Casimir bounds for Fe₇ as a 7-site fragment of the face-centred cubic lattice

Site 1 is Fe²⁺ (s = 2); sites 2…7 are Fe³⁺ (s = 5/2). H = Σ J Sᵢ·Sⱼ over 9 bonds (model values, cm⁻¹):
J = 40 on 2–4, 3–4, 5–7
J = 20 on 1–2, 1–3, 2–3, 4–6, 5–6, 6–7
Bound E₀, the lowest of its 233,280 energies, by splitting H into solvable pieces.

Bounds are rounded outwards (lower ones down, upper ones up). Gaps, the slack and its shares come from the printed numbers.

If H is a sum of pieces, E₀ is at least the sum of their lowest eigenvalues. S(A) sums the spins on the sites A, so S(A)² = Σ s(s+1) + 2Σ Sᵢ·Sⱼ. Two such spins of sizes a and b, coupled to c (written a ⊗ b → c), have S(A)·S(B) = [c(c+1) − a(a+1) − b(b+1)]/2. Images are under the 4 symmetries generated by (2 3) and (5 7).

Minimizing each bond, E₀ ≥ −2×20×2×(5/2 + 1) − 4×20×(5/2)×(5/2 + 1) − 3×40×(5/2)×(5/2 + 1) = −2030. That would need S₄·S(2,3,6) = −3×8.75 = −26.25, below its minimum −21.25.

A star is a site with some of its neighbours. A linear program shares the couplings among stars:
  10 S₂·S(1,3,4) ≥ −10×(5/2)×(7 + 1) = −200; likewise S₃·S(1,2,4)
  20 S₄·S(2,3,6) ≥ −20×(5/2)×(15/2 + 1) = −425
  10 S₁·S(2,3) ≥ −10×2×(5 + 1) = −120
  10 S₄·S(2,3) ≥ −10×(5/2)×(5 + 1) = −150
  20 S₅·S(6,7) ≥ −20×(5/2)×(5 + 1) = −300; likewise S₇·S(5,6)
Pairs in several pieces get their full J: 2×10 = 20 on 1–2, 2–3; 20 + 2×10 = 40 on 2–4; 2×20 = 40 on 5–7 (and pairs equivalent by symmetry). So E₀ ≥ −2×200 − 425 − 120 − 150 − 2×300 = −1695. No weights do better: ⟨Sᵢ·Sⱼ⟩ = −6 on 1–2, 1–3; −6.5 on 2–3; −7.5 on 2–4, 3–4; −6.25 on 4–6, 5–6, 6–7; −8.75 on 5–7 obeys all such inequalities at this energy. But it makes S(2,3,4)² = 26.25 + 2×(−6.5 − 2×7.5) = −16.75, below its minimum 0.75.

Adding triangles:
  20 S₄·S(2,3,6) ≥ −20×(5/2)×(15/2 + 1) = −425
  20 S₁·S(2,3) ≥ −20×2×(5 + 1) = −240
  10 S(2,3,4)² ≥ 10×(1/2)×(3/2) = 7.5
  10 S(5,6,7)² ≥ 10×(1/2)×(3/2) = 7.5
  20 S₅·S₇ ≥ −20×(5/2)×(5/2 + 1) = −175
Pairs in several pieces get their full J: 2×20 = 40 on 2–4, 5–7. Subtract the squares' s(s+1) terms, 60×8.75 = 525. So E₀ ≥ −425 − 240 + 7.5 + 7.5 − 175 − 525 = −1350. Bicliques such as S(1,4)·S(2,3) gain nothing.

S(A)², S(B)² and S(A)·S(B) commute, so mixed pieces are solvable too, bonded or not:
  10 S(1,2,3,4)² ≥ 10×(1/2)×(3/2) = 7.5
  20 S₄·S(2,3,6) ≥ −20×(5/2)×(15/2 + 1) = −425
  20 S₆·S(5,7) + 20 S(5,7)² is least at 5/2 ⊗ 1 → 3/2: 20×(−3.5) + 20×2 = −30
  −20 S₁·S₄ ≥ −20×2×(5/2) = −100
Pairs in several pieces get their full J: 20 − 20 = 0 on 1–4; 2×20 = 40 on 2–4. Subtract the squares' s(s+1) terms, 10×6 + 70×8.75 = 672.5. So E₀ ≥ 7.5 − 425 − 30 − 100 − 672.5 = −1220.

Any state's mean energy bounds E₀ from above. A collinear state with 2, 3, 5, 6 down frustrates 2–3, 5–6 and gives −3×250 − 2×125 − 2×100 + 2×125 = −950. In a coupled state Sᵢ acts as gᵢS(A) (projection theorem), with g = 1 at first. Joining A to B adds the energy K times the product S(A)·S(B), where K = Σ J gᵢgⱼ over the bonds between them:
  Align S(1,4) to 9/2: g = 4/9 for s = 2 and 5/9 for s = 5/2.
  Align S(2,3) to 5: g = 1/2, inner bonds 20×6.25 = 125.
  S₅ with S₇, 5/2 ⊗ 5/2 → 1: product (2 − 8.75 − 8.75)/2 = −7.75, K = 40, energy −310; g scales by 1/2 and 1/2.
  S(5,7) with S₆, 1 ⊗ 5/2 → 3/2: product (3.75 − 2 − 8.75)/2 = −3.5, K = 2×20×(1/2) = 20, energy −70; g scales by (2 − 3.5)/3.75 = −2/5 and 7/5.
  S(2,3) with S(5,6,7), 5 ⊗ 3/2 → 13/2: product (48.75 − 30 − 3.75)/2 = 7.5, K = 0, energy 0; g scales by (30 + 7.5)/48.75 = 10/13 and 3/13.
  S(1,4) with S(2,3,5,6,7), 9/2 ⊗ 13/2 → 2: product (6 − 24.75 − 48.75)/2 = −33.75, K = 2×20×(5/13)×(4/9) + 2×40×(5/13)×(5/9) + 20×(21/65)×(5/9) = 3220/117, energy −12075/13.
So E₀ ≤ 125 − 310 − 70 − 12075/13 = −15390/13, with S = 2.

method | certified E₀ | relative gap to −1195.3
9 bonds | ≥ −2030.0 | 70%
+ 19 stars | ≥ −1695.0 | 42%
+ 3 triangles | ≥ −1350.0 | 13%
+ 1 biclique | ≥ −1350.0 | 13%
4 pieces as above | ≥ −1220.0 | 2.1%
SDP, ⟨O†O⟩ ≥ 0 for O linear in the spins (12 moments, <0.1 s) | ≥ −1383.6 | 16%
SDP, O quadratic (111 moments, <0.1 s) | ≥ −1197.0 | 0.14%
collinear | ≤ −950.0 | 21%
coupled | ≤ −1183.8 | 0.96%
matrix-product state (12 multiplets kept, S = 2, 2 s) | ≤ −1195.3 | 0

Uncertified ⟨Sᵢ·Sⱼ⟩, averaged over images, in the matrix-product state (coupled state in brackets): −5.91 (−5.77) on 1–2, 6.25 (6.25) on 2–3, −7.26 (−7.21) on 2–4, −6.30 (−6.06) on 4–6, −1.68 (−1.75) on 5–6, −7.75 (−7.75) on 5–7. The last split's slack, −1195.3 + 1220 = 24.7, divides among its pieces by how far their means in that state (from unrounded correlations) exceed their minima:
piece | mean | minimum | share with images
10 S(1,2,3,4)² | 20.4 | 7.5 | 52%
20 S₄·S(2,3,6) | −416.4 | −425 | 35%
20 S₆·S(5,7) + 20 S(5,7)² | −27.1 | −30 | 12%
−20 S₁·S₄ | −99.69 | −100 | 1%